Ground-state bootstrap of an anharmonic well in a magnetic field

A spinless particle of unit mass and charge moves in ℝ², with ħ = 1, in a uniform field B = 3 across the plane. H = ½(p − A)² + V, with A = ½B(−y, x) and
  V = 0.5x⁴ + 0.5y² + 0.5y⁴ + 2x − 0.5x³.
Bound the ground energy E₀ on both sides.

Bounds, including those on V and trial energies, are rounded outwards (lower ones down, upper ones up). Widths, growth factors and percentages come from the printed numbers, and keep two significant digits.

Expanded,
  H = 0.5p_x² + 0.5p_y² − 1.5xp_y + 1.5yp_x + 0.5x⁴ + 0.5y⁴ − 0.5x³ + 1.125x² + 1.625y² + 2x.
Means are averaged over the symmetry y → −y with complex conjugation. The equations of motion are
  i[H, x] = p_x + 1.5y
  i[H, y] = p_y − 1.5x
  i[H, p_x] = 1.5p_y − 2x³ + 1.5x² − 2.25x − 2
  i[H, p_y] = −1.5p_x − 2y³ − 3.25y
and stationarity gives
  O = y: ⟨p_y⟩ − 1.5⟨x⟩ = 0
  O = p_x: 1.5⟨p_y⟩ − 2⟨x³⟩ + 1.5⟨x²⟩ − 2.25⟨x⟩ − 2 = 0
  O = xy: ⟨xp_y⟩ + ⟨yp_x⟩ − 1.5⟨x²⟩ + 1.5⟨y²⟩ = 0
  O = xp_x: ⟨p_x²⟩ + 1.5⟨xp_y⟩ + 1.5⟨yp_x⟩ − 2⟨x⁴⟩ + 1.5⟨x³⟩ − 2.25⟨x²⟩ − 2⟨x⟩ = 0
  O = yp_y: ⟨p_y²⟩ − 1.5⟨xp_y⟩ − 1.5⟨yp_x⟩ − 2⟨y⁴⟩ − 3.25⟨y²⟩ = 0
No operator lowers the ground energy, so ⟨O†[H, O]⟩ ≥ 0:
  O = x − iy: −⟨xp_y⟩ + ⟨yp_x⟩ + 1.5⟨x²⟩ + 1.5⟨y²⟩ + 1 ≥ 0
  O = p_x + ip_y: −1.5⟨p_x²⟩ − 1.5⟨p_y²⟩ + 2⟨x³p_y⟩ − 2⟨y³p_x⟩ − 1.5⟨x²p_y⟩ + 2.25⟨xp_y⟩ − 3.25⟨yp_x⟩ + 2⟨p_y⟩ + 3⟨x²⟩ + 3⟨y²⟩ − 1.5⟨x⟩ + 2.75 ≥ 0
  O = p_x − ip_y: 1.5⟨p_x²⟩ + 1.5⟨p_y²⟩ − 2⟨x³p_y⟩ + 2⟨y³p_x⟩ + 1.5⟨x²p_y⟩ − 2.25⟨xp_y⟩ + 3.25⟨yp_x⟩ − 2⟨p_y⟩ + 3⟨x²⟩ + 3⟨y²⟩ − 1.5⟨x⟩ + 2.75 ≥ 0
  O = p_x − ix: −⟨p_x²⟩ + 1.5⟨xp_y⟩ − 1.5⟨yp_x⟩ − 2⟨x⁴⟩ + 1.5⟨x³⟩ + 0.75⟨x²⟩ − 3.5⟨x⟩ + 1.625 ≥ 0
  O = p_y − iy: −⟨p_y²⟩ + 1.5⟨xp_y⟩ − 1.5⟨yp_x⟩ − 2⟨y⁴⟩ − 0.25⟨y²⟩ + 2.125 ≥ 0

The lowest Landau level and V ≥ −1.14, which a sum of squares proves, give E₀ ≥ 0.36. With mixed moments, H equals 1.15 + v†Gv, where the positive pivots of G's Gaussian elimination show that it is a sum of squares:
  v = (p_y, ip_x, y², x², iy, x, 1), G = [0.5, −0.3306, 0, 0, −0.969, −0.75, 0; −0.3306, 0.5, 0, −0.3068, 0.75, 0.914, 0.4359; 0, 0, 0.5, 0, 0, 0, −0.1487; 0, −0.3068, 0, 0.5, −0.1191, −0.25, −0.4403; −0.969, 0.75, 0, −0.1191, 1.9224, 1.616, 0.1691; −0.75, 0.914, 0, −0.25, 1.616, 2.0056, 0.6932; 0, 0.4359, −0.1487, −0.4403, 0.1691, 0.6932, 0.733], pivots ≈ 0.50, 0.28, 0.50, 0.17, 0.0020, 0.0035, 0.0049
So E₀ ≥ 1.15.

By themselves, squares O†O with O above weight 2 add nothing, since their leading terms can't cancel. They count in the rows that impose both ⟨O†O⟩ ≥ 0 and ⟨O†[H, O]⟩ ≥ 0. The weights are 1 for x and y and 2 for each momentum. The table has the least and greatest ⟨H⟩ that the constraints allow, for all O up to a weight, from exactly checked semidefinite duals. The width between them is relative to E₀ − min V ≈ 2.38.

constraints | free moments | lower | upper | width | seconds
squares only | 16 | 1.156 | none | — | 0.01
both, weight 2 | 13 | 1.156 | 1.59 | 0.18 | 0.05
both, weight 3 | 27 | 1.24393 | 1.2501 | 0.0026 | 0.1
both, weight 4 | 43 | 1.2446970 | 1.244736 | 1.6×10⁻⁵ | 0.5
both, weight 5 | 70 | 1.24469894 | 1.24469897 | 1.3×10⁻⁸ | 2

A trial state with 46 oscillator states a mode gives E₀ ≤ 1.24469895. With constraints left out at weight 3, each bound's distance from the opposite end of the best interval, [1.24469894, 1.24469895], grows by the factor in brackets:

restriction | lower | upper
momenta appear in no product | 1.2352 (×12) | 1.55 (×57)
no O above weight 2 mixes variables | 1.2431 (×2.1) | 1.256 (×2.1)
⟨O†[H, O]⟩ ≥ 0 only to weight 2, stationarity kept | 1.156 (×120) | 1.59 (×64)
⟨O†O⟩ only to weight 2 | 1.172 (×95) | 1.47 (×42)

With ⟨H⟩ at most the trial state's energy, the constraints bound other means, beside uncertified values.

mean of | certified at weight 3 | an optimum with squares only
L = xp_y − yp_x | [0.6104, 0.6147] | 0.64
x² + y² | [0.8232, 0.8260] | 0.86
x | [−0.62815, −0.62719] | −0.63
x² − y² | [0.3210, 0.3239] | 0.27
(x² + y²)² | [1.1104, 1.1154] | 1.02

The trial states (x + iy)ᵐ exp(−(x² + y²)/4v) have energies
  m = 0: 0.25/v + 2.75v + 3v² ≤ 1.875 at v = 0.24
  m = 1: 0.5/v − 1.5 + 5.5v + 9v² ≤ 2.416 at v = 0.23
At B = 0, weight 3 and a trial state put the ground energy in [0.7147, 0.7180], so the diamagnetic shift is in [0.52669, 0.53000]. Keeping the zero-field state adds B²⟨x² + y²⟩/8 ≈ 0.989, which is 87% above the shift's upper bound. In other fields, at weight 3:

B | E₀ | ⟨xp_y − yp_x⟩
1.5 | [0.860, 0.873] | [0.268, 0.280]
4.5 | [1.7711, 1.7745] | [1.0172, 1.0272]
6 | [2.3792, 2.3815] | [1.466, 1.477]